The best order of 7 unequal ions in a linear harmonic trap

7 classical particles move on the x axis: 5 of kind A (charge q = 1, trap energy 0.5x²), 1 of kind B (charge q = 3, trap energy 1.5x²) and 1 of kind C (charge q = 6, trap energy 3x²). A pair at distance r adds qq′/r. Find the order in the ground state, and enclose its energy E₀.

Bounds, including the cost of other orders, are rounded outwards (lower ones down, upper ones up), and the closest rival's energy down and its slack up. Percentages come from the printed bounds.

Clusters first. Write each trap energy as kx²/2. The k total 14, so Lagrange's identity bounds the trap energy below by Σ_pairs kk′r²/28, and each pair can be minimized alone.
pair | number | energy | best r | minimum
AA | 10 | (1/28)r² + 1/r | 2.41 | 0.6224
AB | 5 | (3/28)r² + 3/r | 2.41 | 1.8671
AC | 5 | (3/14)r² + 6/r | 2.41 | 3.7342
BC | 1 | (9/14)r² + 18/r | 2.41 | 11.2027
So E₀ ≥ 45.43. The sum of a triple's three such pair energies has the minimum (certified as below) AAA 2.083 (×10), ABA 4.670 (×10), ACA 8.447 (×10), ACB 17.750 (×5). Each pair lies in 5 triples, and dividing the total by 5 gives E₀ ≥ 48.15. The 35 clusters of 4, divided by 10, give 51.09. The 21 clusters of 5, divided by 10, give 53.27.

In a fixed order each pair energy is convex in x′ − x, so it lies above its tangent at trial positions, a constant force qq′/r². The particles then decouple. With G the net force on one from the others, minimizing kx²/2 − Gx gives E ≥ E_trial − Σ (kx − G)²/(2k) for that whole order. Take AAACBAA at −3.1, −2.32, −1.63, −0.36, 1.27, 2.29, 3.09. For each later particle, a row gives the distance, the pair energy and the force on that particle.
A₁ | 0.78, 1.282051, 1.6437 | 1.47, 0.680272, 0.4628 | 2.74, 2.189781, 0.7992 | 4.37, 0.686499, 0.1571 | 5.39, 0.185529, 0.0344 | 6.19, 0.161551, 0.0261
A₂ | 0.69, 1.449275, 2.1004 | 1.96, 3.061224, 1.5618 | 3.59, 0.835655, 0.2328 | 4.61, 0.21692, 0.0471 | 5.41, 0.184843, 0.0342
A₃ | 1.27, 4.724409, 3.72 | 2.9, 1.034483, 0.3567 | 3.92, 0.255102, 0.0651 | 4.72, 0.211864, 0.0449
C₄ | 1.63, 11.042945, 6.7748 | 2.65, 2.264151, 0.8544 | 3.45, 1.73913, 0.5041
B₅ | 1.02, 2.941176, 2.8835 | 1.82, 1.648352, 0.9057
A₆ | 0.8, 1.25, 1.5625
particle | G | kx | slack
A₁ | −3.1233 | −3.1 | 0.00027
A₂ | −2.3326 | −2.32 | 7.9×10⁻⁵
A₃ | −1.6235 | −1.63 | 2.1×10⁻⁵
C₄ | −2.0523 | −2.16 | 0.00097
B₅ | 3.7322 | 3.81 | 0.0010
A₆ | 2.322 | 2.29 | 0.00051
A₇ | 3.0775 | 3.09 | 7.8×10⁻⁵
The rows' pair energies sum to 5.185683 + 5.747917 + 6.225858 + 15.046226 + 4.589528 + 1.25, and the trap adds 19.028900. The minimum for AAACBAA is therefore in [57.0711, 57.0742].

trial for AAACBAA | lower | upper | gap/E₀
equal spacing 1 from −3.1, matched to the equilibrium | 10 | 62 | 91%
equilibrium rounded to 0.1 | 56.64 | 57.13 | 0.86%
equilibrium rounded to 0.01 | 57.0711 | 57.0742 | 0.0054%
equilibrium rounded to 0.001 | 57.073670 | 57.073729 | 0.00010%
Measured from the final upper bound, the cluster bounds leave 20%, 16%, 10% and 6.7%.

The closest rival, AAACABA, taken at −3.11, −2.33, −1.64, −0.37, 0.85, 1.81, 3, has the unbalanced forces −0.01, 0.002, 0.023, −0.046, 0.034, 0.045, −0.028, so it can't go below its energy less its slack, 57.274 − 0.002 = 57.272. Certifying all 21 orders (up to reflection) at their equilibria, in interval arithmetic, took 0.03 s. The table has the lowest 14 and the highest two.
rank | order | spacings | E, at least
1 | AAACBAA | 0.78, 0.69, 1.27, 1.62, 1.02, 0.80 | 57.073723
2 | AAACABA | 0.78, 0.69, 1.27, 1.22, 0.96, 1.18 | 57.274
3 | AAABCAA | 0.77, 0.66, 0.93, 1.59, 1.39, 0.83 | 57.323
4 | AABACAA | 0.79, 1.00, 0.92, 1.21, 1.38, 0.83 | 57.346
5 | AAAACBA | 0.76, 0.65, 0.63, 1.21, 1.68, 1.21 | 57.378
6 | AACAABA | 0.83, 1.38, 1.17, 0.60, 0.90, 1.17 | 57.711
7 | AAAACAB | 0.76, 0.65, 0.62, 1.20, 1.26, 1.02 | 57.849
8 | AAACAAB | 0.78, 0.69, 1.26, 1.19, 0.62, 0.96 | 57.905
9 | AAABACA | 0.76, 0.66, 0.91, 0.90, 1.20, 1.60 | 58.033
10 | AAAABCA | 0.75, 0.64, 0.60, 0.88, 1.58, 1.60 | 58.14
11 | AABAACA | 0.78, 0.99, 0.87, 0.59, 1.17, 1.59 | 58.22
12 | AAAAACB | 0.75, 0.63, 0.59, 0.59, 1.16, 1.77 | 58.30
13 | AACAAAB | 0.83, 1.37, 1.15, 0.58, 0.58, 0.94 | 58.41
14 | ABAAACA | 1.16, 0.88, 0.56, 0.57, 1.15, 1.59 | 58.65
20 | ABAAAAC | 1.15, 0.86, 0.55, 0.53, 0.55, 1.15 | 60.20
21 | BAAAAAC | 0.91, 0.56, 0.53, 0.52, 0.55, 1.15 | 60.97
The first equilibrium's energy is at most 57.073724. So 57.073723 ≤ E₀ ≤ 57.073724, and the ground state is AAACBAA. Any inequivalent order costs at least 0.20 more, about 0.35% of E₀.